Whole electrons as constraints: HNC⁻ as the C–N bond stretches, (5e, 5o)

The model geometry is Cs, with these bond lengths in Å: C–N 1.23; N–H 1.16. Angle: H–N–C 118°. From there C–N is set to r = 1.23, 2.5, 3.1 and 3.9 Å, the pieces moving rigidly. At each point H is the Coulomb Hamiltonian of 5 electrons in the 5 active orbitals of a ²A′ CASSCF/def2-SVP solution, with 5 inner orbitals (5 a′) kept full. This finite model is defined by its integrals in double precision, and its lower bounds say nothing about the continuum.

The active orbitals are rotated to diagonalize their Löwdin population on one side of the bond, A (C), assigned to A if that exceeds ½, and made natural within each side. At 3.9 Å, A has orbitals 1, 2 and 3 of these (Cs labels):
1 (a′): C 2p
2 (a″): C 2pπ
3 (a′): C 2p
4 (a′): N 2p
5 (a″): N 2pπ

E(r) is H's lowest doublet eigenvalue, in millihartree (mEh) from −92.739 hartree, and the stretching energy is E(3.9 Å) − E(1.23 Å). Do the density-matrix lower bounds share out fractions of an electron, and what does it buy to forbid that?

Energy bounds are rounded outwards (lower ones down, upper ones up). The gaps and percentages that follow come from the printed numbers.

⟨H⟩ is linear in the one- and two-electron density matrices (the moments), so its minimum under conditions that every state obeys is a lower bound, here certified in interval arithmetic. The minimizing moments are called the optimum. With annihilators a, occupations n = a†a and their total N, ⟨B†B⟩ ≥ 0 for any linear combination B of monomials aa (D), a†a† (Q) or a†a (G). For aaa (T1) or a†aa (T2), the three-electron terms cancel in ⟨B†B + BB†⟩ ≥ 0. With S_z = S = 1/2, the sum rules are ⟨X(N↑ − 3)⟩ = ⟨X(N↓ − 2)⟩ = ⟨XS₊⟩ = 0 for X = 1 or a†a.

A count K, meaning a sum of occupations with integer coefficients, has integer eigenvalues, so ⟨(K − j)(K − j − 1)⟩ ≥ 0 for every whole j. This cut is linear in the moments. It says that if ⟨K⟩ has the fractional part f, then K's variance is at least f(1 − f), where G only asks for 0.

Full CI gives a numerically exact trial state Ψ, and a stretching energy of 202.543 mEh. Each lower bound below is followed by its gap to the trial energy, as a share of that. N_A counts the active electrons on A, and is listed by its mean and variance (rounded and uncertified). A ! marks a variance that no state could have.
r | E ≤ | N_A in Ψ | E ≥ by DQG | its N_A | E ≥ by DQG+T1+T2 | its N_A
1.23 Å | 0.471 | 2.704, 0.653 | −0.824 (0.64%) | 2.705, 0.644 | 0.449 (0.011%) | 2.704, 0.653
2.5 Å | 186.43 | 2.793, 0.192 | 172.92 (6.7%) | 2.719, 0.137 ! | 183.15 (1.6%) | 2.753, 0.163 !
3.1 Å | 200.997 | 2.954, 0.049 | 187.64 (6.6%) | 2.799, 0.036 ! | 195.60 (2.7%) | 2.825, 0.042 !
3.9 Å | 203.014 | 2.995, 0.005 | 187.58 (7.6%) | 2.798, 0.004 ! | 195.13 (3.9%) | 2.805, 0.012 !
So at 3.9 Å, DQG and DQG+T1+T2 share the charge between the sides as no state or mixture of states could.

At 3.9 Å, Ψ has the leading weights |11111⟩ 0.9946, |11021⟩ 0.0051 (digits are occupations), and the mean occupations 1.00, 1.00, 1.00, 1.00, 1.00. The DQG optimum has 0.97, 0.97, 0.86, 1.11, 1.10. A search over coefficients 0 and ±1 now adds, at first one at a time, cuts that are violated by over 0.001 (n with no arrow counts both spins). Each line describes the optimum under the cuts above it, only the first few are shown, and a sum marked ≈ was taken before rounding. From DQG, each line's cut is the best of up to six tried, except an opening one for N_A.

From DQG, where E ≥ 187.58:
K = N_A = n₁ + n₂ + n₃ has the mean 0.971 + 0.966 + 0.861 ≈ 2.798 and, from its terms' variances and covariances, the variance 0.029 + 0.033 + 0.119 + 2(0.026 − 0.055 − 0.059) ≈ 0.004, below 0.798×0.202 = 0.161 (in Ψ, 2.995 and 0.005). Imposing ⟨(K − 2)(K − 3)⟩ ≥ 0 gives E ≥ 202.641, with 98% of the gap closed.
K = n₁ + n₂ + n₅↑ − n₃ − n₄ has the mean 0.334 and the variance 0.212, below 0.334×0.666 = 0.222 (in Ψ, 0.333 and 0.222). Imposing ⟨K(K − 1)⟩ ≥ 0 gains next to nothing.

From DQG+T1+T2, where E ≥ 195.13:
K = N_A = n₁ + n₂ + n₃ has the mean 2.805 and the variance 0.012, below 0.805×0.195 = 0.157 (in Ψ, 2.995 and 0.005). Imposing ⟨(K − 2)(K − 3)⟩ ≥ 0 gives E ≥ 202.937, with 99.0% of the gap closed.

At 2.5 Å, the orbitals are 1 [C 2p, a′], 2 [C 2pπ, a″], 3 [C 2p, a′], 4 [N 2p, a′] and 5 [N 2pπ, a″], with the first 3 on A. Ψ has the leading weights |11111⟩ 0.759, |11021⟩ 0.202, |10112⟩ 0.017, |11201⟩ 0.012, and the mean occupations 1.00, 0.98, 0.81, 1.19, 1.02. The DQG optimum has 1.00, 0.94, 0.78, 1.22, 1.06.

From DQG, where E ≥ 172.92:
K = N_A = n₁ + n₂ + n₃ has the mean 1.000 + 0.941 + 0.778 ≈ 2.719 and, from its terms' variances and covariances, the variance 0.001 + 0.068 + 0.195 + 2(0.000 − 0.002 − 0.062) ≈ 0.137, below 0.719×0.281 = 0.202 (in Ψ, 2.793 and 0.192). Imposing ⟨(K − 2)(K − 3)⟩ ≥ 0 gives E ≥ 176.28, with 25% of the gap closed.
K = n₃ + n₄ − n₂ − n₅↑ has the mean 0.671 and the variance 0.203, below 0.671×0.329 = 0.221 (in Ψ, 0.669 and 0.226). Imposing ⟨K(K − 1)⟩ ≥ 0 gains next to nothing.

From DQG+T1+T2, where E ≥ 183.15:
K = N_A = n₁ + n₂ + n₃ has the mean 2.753 and the variance 0.163, below 0.753×0.247 = 0.186 (in Ψ, 2.793 and 0.192). Imposing ⟨(K − 2)(K − 3)⟩ ≥ 0 gives E ≥ 183.49, with 10% of the gap closed.

The lower bounds after up to 25 such cuts each (at most 12 a round), with the share of each gap that the cut for N_A alone closes, and that all of them close (– if the search found none violated by over 0.001, or there was no gap):
r | DQG and cuts | N_A alone | all cuts | DQG+T1+T2 and cuts | N_A alone | all cuts
1.23 Å | −0.824 (0.64%) | – | – | 0.449 (0.011%) | – | –
2.5 Å | 176.30 (5.0%) | 25% (E ≥ 176.28) | 25% | 183.49 (1.5%) | 10% (E ≥ 183.49) | 10%
3.1 Å | 197.58 (1.7%) | 74% (E ≥ 197.55) | 74% | 200.024 (0.48%) | 82% (E ≥ 200.024) | 82%
3.9 Å | 202.642 (0.18%) | 98% (E ≥ 202.641) | 98% | 202.937 (0.038%) | 99.0% (E ≥ 202.937) | 99.0%

At 3.9 Å, DQG with cuts (2.5 s, the whole search included) is tighter than DQG+T1+T2 without (0.7 s). In this orbital space the stretching energy is at least 187.58 − 0.471 = 187.109 mEh by DQG, and at least 202.937 − 0.471 = 202.466 by DQG+T1+T2 and cuts.